Beyond T2 with three-electron density matrices: 1,2,5-thiadiazole (C₂H₂N₂S) with C1–H1 at 2.1 Å, (6e, 6o)

The model geometry is planar C2v, with these bond lengths in Å: C1–C2 1.41; C1–N2, C2–N1 1.31; each N–S 1.62; C1–H1, C2–H2 1.07. Angles: N2–C1–C2 113°, H1–C1–C2 127°. From there C1–H1 is set to 2.1 Å, the pieces moving rigidly. H is the Coulomb Hamiltonian of 6 electrons in the 6 natural orbitals of a ¹A′ CASSCF/6-31G solution, with 19 inner orbitals (17 a′, 2 a″) kept full. This finite model is defined by its integrals in double precision, and its lower bounds say nothing about the continuum.

Orbitals (Cs labels; main atomic weights):
1 (a″): π(C–C, C–N); C2 2p 40%, C1 2p 32%
2 (a″): π(C–N); N2 2p 41%, N1 2p 33%
3 (a′): σ(C1–H1); H1 1s 48%, C1 2p 37%
4 (a′): σ*(C1–H1); H1 1s 52%, C1 2p 31%
5 (a″): π*(C–N, N–S); N2 2p 33%, N1 2p 27%, C1 2p 18%
6 (a″): π*(C–C, C–N); C2 2p 41%, C1 2p 34%

The determinant Φ with occupations |222000⟩ lies at −582.8897 hartree. E is H's lowest singlet eigenvalue, in millihartree (mEh) from there, and −E will be called the correlation energy. How much of the gap that the two-electron conditions leave do the four three-electron conditions close, and which of them matter?

Energy bounds are rounded outwards (lower ones down, upper ones up). The gaps and percentages that follow come from the printed numbers, except the last sentence's shares, which are rounded to add up to 100%.

⟨H⟩ is linear in the one- and two-electron density matrices (the moments), so its minimum under conditions that every state obeys is a lower bound, here certified in interval arithmetic. The minimizing moments are called the optimum. With annihilators a, occupations n = a†a and their total N, ⟨B†B⟩ ≥ 0 for any linear combination B of monomials aa (D), a†a† (Q) or a†a (G). For aaa (T1) or a†aa (T2), the three-electron terms cancel in ⟨B†B + BB†⟩ ≥ 0. The moments are spin-invariant, and obey the sum rules ⟨X(N − 6)⟩ = ⟨XS_z⟩ = 0 for X = 1 or a†a.

Full CI (95 ¹A′ functions) gives a state Ψ with the leading weights |222000⟩ 0.782, |220200⟩ 0.117, |202020⟩ 0.032, |112011⟩ 0.030, |022002⟩ 0.0084, |110211⟩ 0.0049. Ψ proves E ≤ −140.3660 and is numerically exact, so a lower bound's gap to that is its own slack. With two-electron moments alone:
conditions | E ≥ | gap | gap over −E | seconds
DQG | −148.83 | 8.464 | 6.0% | 0.1
DQG+T1 | −142.62 | 2.254 | 1.6% | 0.2
DQG+T1+T2 | −140.629 | 0.263 | 0.19% | 0.8

T1 and T2 each ask only that a sum of two squares be positive. With three-electron moments as further unknowns, each square can be held positive alone: ⟨B†B⟩ ≥ 0 for B of type aaa (D3) and a†a†a† (Q3), which add up to T1, and a†aa (E3) and a†a†a (F3), which add up to T2. The sum rules, now also with X = a†a†aa, tie the 20 electron triples to the 15 pairs. The unknowns grow from 204 to 1,579, and the new conditions are matrices of these sizes, by spatial symmetry.
operators | a′ | a″
D3, Q3, spin 1/2 | 34 | 36
D3, Q3, spin 3/2 | 12 | 8
E3, F3, spin 1/2 | 104 | 112
E3, F3, spin 3/2 | 46 | 44

Each line below adds some of them to DQG+T1+T2. An eigenvalue is the least value of a condition's mean square over B with coefficients of norm 1, and the last column has those below −10⁻⁵ of the conditions left out, at the optimum found. That optimum is uncertified. Its three-electron moments do not enter ⟨H⟩ and need not be unique, so one violated inequality can sometimes be mended at no cost, even where the whole condition cannot.
added | E ≥ | gap over −E | share of the DQG+T1+T2 gap closed | seconds | eigenvalues
D3 and Q3 | −140.611 | 0.17% | 6.8% | 5.3 | E3 −0.0040, F3 −0.0038
E3 | −140.3995 | 0.024% | 87% | 6.2 | D3 −0.00003, Q3 −0.00058, F3 −0.00073
F3 | −140.4036 | 0.027% | 86% | 6.9 | D3 −0.00086, Q3 −0.00004, E3 −0.00090
E3 and F3 | −140.3766 | 0.0076% | 96% | 8.0 | –
all four | −140.3760 | 0.0071% | 96% | 9.6 | –

With D3 and Q3, the optimum violates E3, for example on orbitals 1 [π(C–C, C–N)], 2 [π(C–N)], 4 [σ*(C1–H1)], 5 [π*(C–N, N–S)] and 6 [π*(C–C, C–N)]. Take B₁ = a†₅↓a₆↑a₂↑, B₂ = a†₄↓a₄↑a₁↑ and B₃ = a†₂↓a₆↑a₅↑.
rounded mean of | Ψ | optimum
B₁†B₁ = n₂↑(1−n₅↓)n₆↑ = n₂↑n₆↑ − n₂↑n₅↓n₆↑ | 0.0116 | 0.0119
B₂†B₂ = n₁↑n₄↑(1−n₄↓) | 0.0033 | 0.0037
B₃†B₃ = (1−n₂↓)n₅↑n₆↑ | 0.0019 | 0.0014
B₁†B₂ = a†₂↑a†₆↑a₅↓a†₄↓a₄↑a₁↑ = a†₂↑a†₄↓a†₆↑a₅↓a₄↑a₁↑ | −0.0007 | −0.0013
B₁†B₃ = −n₆↑a†₂↑a†₂↓a₅↓a₅↑ | 0.0043 | 0.0041
B₂†B₃ = a†₁↑a†₄↑a₄↓a†₂↓a₆↑a₅↑ = a†₁↑a†₂↓a†₄↑a₆↑a₅↑a₄↓ | 0.0000 | 0.0018
For B = B₁ + B₂ − 2B₃, the last column gives ⟨B†B⟩ = 0.0119 + 0.0037 + 4×0.0014 − 2×0.0013 − 4×0.0041 − 4×0.0018 = −0.0050, against 0.0039 in Ψ. T2 lets this pass, because the optimum's ⟨BB†⟩ is about 2.9, which makes up for it. Imposing this 3×3 block alone gains next to nothing.

With E3, the optimum violates F3, for example on orbitals 1 [π(C–C, C–N)], 2 [π(C–N)], 4 [σ*(C1–H1)], 5 [π*(C–N, N–S)] and 6 [π*(C–C, C–N)]. Take B₁ = a†₆↑a†₆↓a₄↓, B₂ = a†₅↑a†₅↓a₄↓, B₃ = a†₂↑a†₂↓a₄↓ and B₄ = a†₁↑a†₁↓a₄↓.
rounded mean of | Ψ | optimum
B₁†B₁ = n₄↓(1−n₆↑)(1−n₆↓) = n₄↓ − n₄↓n₆↑ − n₄↓n₆↓ + n₄↓n₆↑n₆↓ | 0.12463 | 0.12471
B₂†B₂ = n₄↓(1−n₅↑)(1−n₅↓) | 0.12088 | 0.12094
B₃†B₃ = (1−n₂↑)(1−n₂↓)n₄↓ | 0.00565 | 0.00548
B₄†B₄ = (1−n₁↑)(1−n₁↓)n₄↓ | 0.00238 | 0.00226
B₁†B₂ = n₄↓a†₅↑a†₅↓a₆↓a₆↑ | 0.00235 | 0.00228
B₁†B₃ = n₄↓a†₂↑a†₂↓a₆↓a₆↑ | −0.00773 | −0.00789
B₁†B₄ = n₄↓a†₁↑a†₁↓a₆↓a₆↑ | −0.01389 | −0.01372
B₂†B₃ = n₄↓a†₂↑a†₂↓a₅↓a₅↑ | −0.02458 | −0.02422
B₂†B₄ = n₄↓a†₁↑a†₁↓a₅↓a₅↑ | −0.00906 | −0.00911
B₃†B₄ = n₄↓a†₁↑a†₁↓a₂↓a₂↑ | 0.00249 | 0.00233
For B = 2B₁ + 3B₂ + 10B₃ + 12B₄, the last column gives ⟨B†B⟩ = 4×0.12471 + 9×0.12094 + 100×0.00548 + 144×0.00226 + 12×0.00228 − 40×0.00789 − 48×0.01372 − 60×0.02422 − 72×0.00911 + 240×0.00233 = −0.03598, against 0.01692 in Ψ. T2 lets this pass, because the optimum's ⟨BB†⟩ is about 182, which makes up for it. Imposing this 4×4 block alone gains next to nothing.

With F3, the optimum violates E3, for example on orbitals 1 [π(C–C, C–N)], 2 [π(C–N)], 3 [σ(C1–H1)], 5 [π*(C–N, N–S)] and 6 [π*(C–C, C–N)]. Take B₁ = a†₃↓a₁↓a₁↑, B₂ = a†₃↓a₂↓a₂↑, B₃ = a†₃↓a₅↓a₅↑ and B₄ = a†₃↓a₆↓a₆↑.
rounded mean of | Ψ | optimum
B₁†B₁ = n₁↑n₁↓(1−n₃↓) = n₁↑n₁↓ − n₁↑n₁↓n₃↓ | 0.12438 | 0.12451
B₂†B₂ = n₂↑n₂↓(1−n₃↓) | 0.12119 | 0.12127
B₃†B₃ = (1−n₃↓)n₅↑n₅↓ | 0.00584 | 0.00561
B₄†B₄ = (1−n₃↓)n₆↑n₆↓ | 0.00219 | 0.00196
B₁†B₂ = (1−n₃↓)a†₁↑a†₁↓a₂↓a₂↑ | 0.00248 | 0.00242
B₁†B₃ = (1−n₃↓)a†₁↑a†₁↓a₅↓a₅↑ | −0.00906 | −0.00922
B₁†B₄ = (1−n₃↓)a†₁↑a†₁↓a₆↓a₆↑ | −0.01389 | −0.01372
B₂†B₃ = (1−n₃↓)a†₂↑a†₂↓a₅↓a₅↑ | −0.02458 | −0.02431
B₂†B₄ = (1−n₃↓)a†₂↑a†₂↓a₆↓a₆↑ | −0.00773 | −0.00774
B₃†B₄ = (1−n₃↓)a†₅↑a†₅↓a₆↓a₆↑ | 0.00236 | 0.00211
For B = B₁ + B₂ + 4B₃ + 5B₄, the last column gives ⟨B†B⟩ = 0.12451 + 0.12127 + 16×0.00561 + 25×0.00196 + 2×0.00242 − 8×0.00922 − 10×0.01372 − 8×0.02431 − 10×0.00774 + 40×0.00211 = −0.00906, against 0.00780 in Ψ. T2 lets this pass, because the optimum's ⟨BB†⟩ is about 31, which makes up for it. Imposing this 4×4 block alone gains next to nothing.

The optima can be compared with Ψ. In this selection, n with no arrow counts both spins, and S is an orbital's spin.
rounded mean of | Ψ | all four | DQG+T1+T2 | DQG
n₁ | 1.926 | 1.926 | 1.926 | 1.918
n₂ | 1.876 | 1.876 | 1.875 | 1.868
n₃ | 1.732 | 1.732 | 1.732 | 1.728
n₄ | 0.268 | 0.268 | 0.268 | 0.273
n₅ | 0.127 | 0.127 | 0.128 | 0.131
n₆ | 0.071 | 0.071 | 0.071 | 0.082
a†₄↑a†₄↓a₃↓a₃↑ | −0.334 | −0.334 | −0.333 | −0.336
a†₅↑a†₅↓a₂↓a₂↑ | −0.186 | −0.186 | −0.187 | −0.199
a†₆↑a†₆↓a₁↓a₁↑ | −0.102 | −0.102 | −0.102 | −0.123
S₅·S₆ | −0.022 | −0.022 | −0.022 | −0.014
S₁·S₂ | −0.022 | −0.022 | −0.022 | −0.014

So −140.3760 ≤ E ≤ −140.3660. The three-electron conditions divide the gap by about 0.263/0.0100 = 26, for 12 times the run time. What is left is the sum of the certificate's squares in Ψ. In the one found, before rounding, E3 holds 49%, F3 holds 45%, D3 holds 3% and Q3 holds 3%.